Sharing out the kinetic energy in H₇⁶⁺ as a piece of the triangular lattice

Nuclei 1–7, each of charge 1, are fixed in the xy plane at (0,0), (0,2), (1,1), (3,1), (4,0), (4,2) and (5,1), with x in units of 0.3 and y in units of 0.3√3. An electron in ℝ³, at distances r₁, …, r₇ from them, has H = −½Δ − 1/r₁ − … − 1/r₇ in atomic units. How well do fragments of fewer than 7 nuclei bound its ground energy E from below?

Bounds are rounded outwards (lower ones down, upper ones up). Gaps, and the percentages of them closed, come from the printed bounds.

The point group C₂v makes the sites within {1,2} and {5,6} equivalent. The distances are
site | to 1 | to 2 | to 3 | to 4 | to 5 | to 6 | to 7
1 | 0 | 1.04 | 0.6 | 1.04 | 1.2 | 1.59 | 1.59
3 | 0.6 | 0.6 | 0 | 0.6 | 1.04 | 1.04 | 1.2
4 | 1.04 | 1.04 | 0.6 | 0 | 0.6 | 0.6 | 0.6
5 | 1.2 | 1.59 | 1.04 | 0.6 | 0 | 1.04 | 0.6
7 | 1.59 | 1.59 | 1.2 | 0.6 | 0.6 | 0.6 | 0

If H is an average of Hamiltonians with charges on fewer sites, E is at least the average of their ground energies, since H's ground state is a trial state for each of these fragments. If each fragment's weight is shared among its images under C₂v, it's enough to match the total charges 2 on {1,2}, 1 on {3}, 1 on {4}, 2 on {5,6} and 1 on {7}. Single atoms do best with charge 7 each and the weights 2/7, 1/7, 1/7, 2/7 and 1/7, which gives E ≥ −24.5. For more sites, a search with linear programs picks weights, and charges in steps of 0.5. Beyond pairs it skips some sets of sites, favouring the most spread out. Pairs are certified in spheroidal coordinates, larger fragments by Birman–Schwinger.

With nearest-neighbour pairs:
−½Δ − 4/r₁ − 2/r₃ (sites 0.6 apart) ≥ −11.49, weight 1/2
−½Δ − 4/r₄ − 4/r₅ (sites 0.6 apart) ≥ −16.22, weight 1/4
−½Δ − 4/r₅ − 4/r₇ (sites 0.6 apart) ≥ −16.22, weight 1/4
The charges add up: (1/2)(4) = 2 on {1,2}; (1/2)(2) = 1 on {3}; (1/4)(4) = 1 on {4}; (1/4)(4) + (1/4)(4) = 2 on {5,6}; (1/4)(4) = 1 on {7}. So E ≥ −(1/2)(11.49) − (1/4)(16.22) − (1/4)(16.22) ≥ −13.86.

With all pairs:
−½Δ − 3.5/r₁ − 3.5/r₄ (sites 1.04 apart) ≥ −10.19, weight 2/7
−½Δ − 3.5/r₁ − 3.5/r₆ (sites 1.59 apart) ≥ −8.54, weight 2/7
−½Δ − 3.5/r₃ − 3.5/r₇ (sites 1.2 apart) ≥ −9.55, weight 2/7
−½Δ − 3.5/r₅ − 3.5/r₆ (sites 1.04 apart) ≥ −10.19, weight 1/7
The charges add up: (2/7)(3.5) + (2/7)(3.5) = 2 on {1,2}; (2/7)(3.5) = 1 on {3}; (2/7)(3.5) = 1 on {4}; (2/7)(3.5) + (1/7)(7) = 2 on {5,6}; (2/7)(3.5) = 1 on {7}. So E ≥ −(2/7)(10.19) − (2/7)(8.54) − (2/7)(9.55) − (1/7)(10.19) ≥ −9.54.

With triples:
−½Δ − 2/r₁ − 2/r₂ − 2.5/r₄ (sites 1.04, 1.04, 1.04 apart) ≥ −7.58, weight 2/17
−½Δ − 2.5/r₁ − 2.5/r₂ − 3/r₇ (sites 1.04, 1.59, 1.59 apart) ≥ −8.26, weight 11/85
−½Δ − 2.5/r₁ − 2/r₄ − 1.5/r₇ (sites 1.04, 1.59, 0.6 apart) ≥ −6.85, weight 16/85
−½Δ − 2.5/r₁ − 2/r₄ − 2/r₇ ≥ −7.63, weight 14/85
−½Δ − 2.5/r₃ − 2.5/r₅ − 2.5/r₆ (sites 1.04, 1.04, 1.04 apart) ≥ −9.10, weight 2/5
The charges add up: (2/17)(4) + (11/85)(5) + (16/85)(2.5) + (14/85)(2.5) = 2 on {1,2}; (2/5)(2.5) = 1 on {3}; (2/17)(2.5) + (16/85)(2) + (14/85)(2) = 1 on {4}; (2/5)(5) = 2 on {5,6}; (11/85)(3) + (16/85)(1.5) + (14/85)(2) = 1 on {7}. So E ≥ −(2/17)(7.58) − (11/85)(8.26) − (16/85)(6.85) − (14/85)(7.63) − (2/5)(9.10) ≥ −8.15.

With quadruples:
−½Δ − 1.5/r₁ − 1.5/r₂ − 2/r₄ − 1.5/r₇ (sites 1.04, 1.04, 1.59, 1.04, 1.59, 0.6 apart) ≥ −7.12, weight 10/29
−½Δ − 1.5/r₁ − 2/r₂ − 1.5/r₄ − 2/r₇ ≥ −7.38, weight 6/29
−½Δ − 1/r₁ − 2/r₃ − 2/r₅ − 2.5/r₆ (sites 0.6, 1.2, 1.59, 1.04, 1.04, 1.04 apart) ≥ −8.54, weight 6/29
−½Δ − 1/r₁ − 2/r₃ − 1/r₆ − 2/r₇ (sites 0.6, 1.59, 1.59, 1.04, 1.2, 0.6 apart) ≥ −6.47, weight 1/29
−½Δ − 2.5/r₃ − 2.5/r₅ − 2.5/r₆ (sites 1.04, 1.04, 1.04 apart) ≥ −9.10, weight 6/29
The charges add up: (10/29)(3) + (6/29)(3.5) + (6/29)(1) + (1/29)(1) = 2 on {1,2}; (6/29)(2) + (1/29)(2) + (6/29)(2.5) = 1 on {3}; (10/29)(2) + (6/29)(1.5) = 1 on {4}; (6/29)(4.5) + (1/29)(1) + (6/29)(5) = 2 on {5,6}; (10/29)(1.5) + (6/29)(2) + (1/29)(2) = 1 on {7}. So E ≥ −(10/29)(7.12) − (6/29)(7.38) − (6/29)(8.54) − (1/29)(6.47) − (6/29)(9.10) ≥ −7.86.

All 7 nuclei together, with 11 Sturmian shells each, give −7.5896 ≤ E ≤ −7.5855 in 1.2 s. Gaps are measured from −7.5855.
fragments | site sets tried | lower | gap/(−E) | previous gap closed | added time
atoms | 5 | −24.5 | 223% | – | –
nearest-neighbour pairs | 5 | −13.86 | 83% | 63% | 0.2 s
all pairs | 13 | −9.54 | 26% | 69% | 0.2 s
triples | 12 | −8.15 | 7.4% | 71% | 13 s
quadruples | 9 | −7.86 | 3.6% | 51% | 27 s

By weight, the chosen pairs are 1.24 apart, against 1.00 over all 21 pairs. Searching again without one pair and its equivalents takes −9.54 to −9.95 for {1,4}, −9.72 for {1,6}, −9.72 for {3,7} and −9.72 for {5,6}. The pair bound lets each fragment choose its own state, with these uncertified moments:
state | ⟨−½Δ⟩ | ⟨1/r⟩ at 1,2 | ⟨1/r⟩ at 3 | ⟨1/r⟩ at 4 | ⟨1/r⟩ at 5,6 | ⟨1/r⟩ at 7
{1,4}, charges 3.5, 3.5 | 5.45 | 2.23 | – | 2.23 | – | –
{1,6}, charges 3.5, 3.5 | 5.52 | 2.01 | – | – | 2.01 | –
{3,7}, charges 3.5, 3.5 | 5.35 | – | 2.13 | – | – | 2.13
{5,6}, charges 3.5, 3.5 | 5.45 | – | – | – | 2.23 | –
all 7 | 2.5 | 1.04 | 1.59 | 2.04 | 1.43 | 1.46
On average they pay 5.44 of kinetic energy for 15.0 of attraction, where the real state pays 2.5 for 10.1.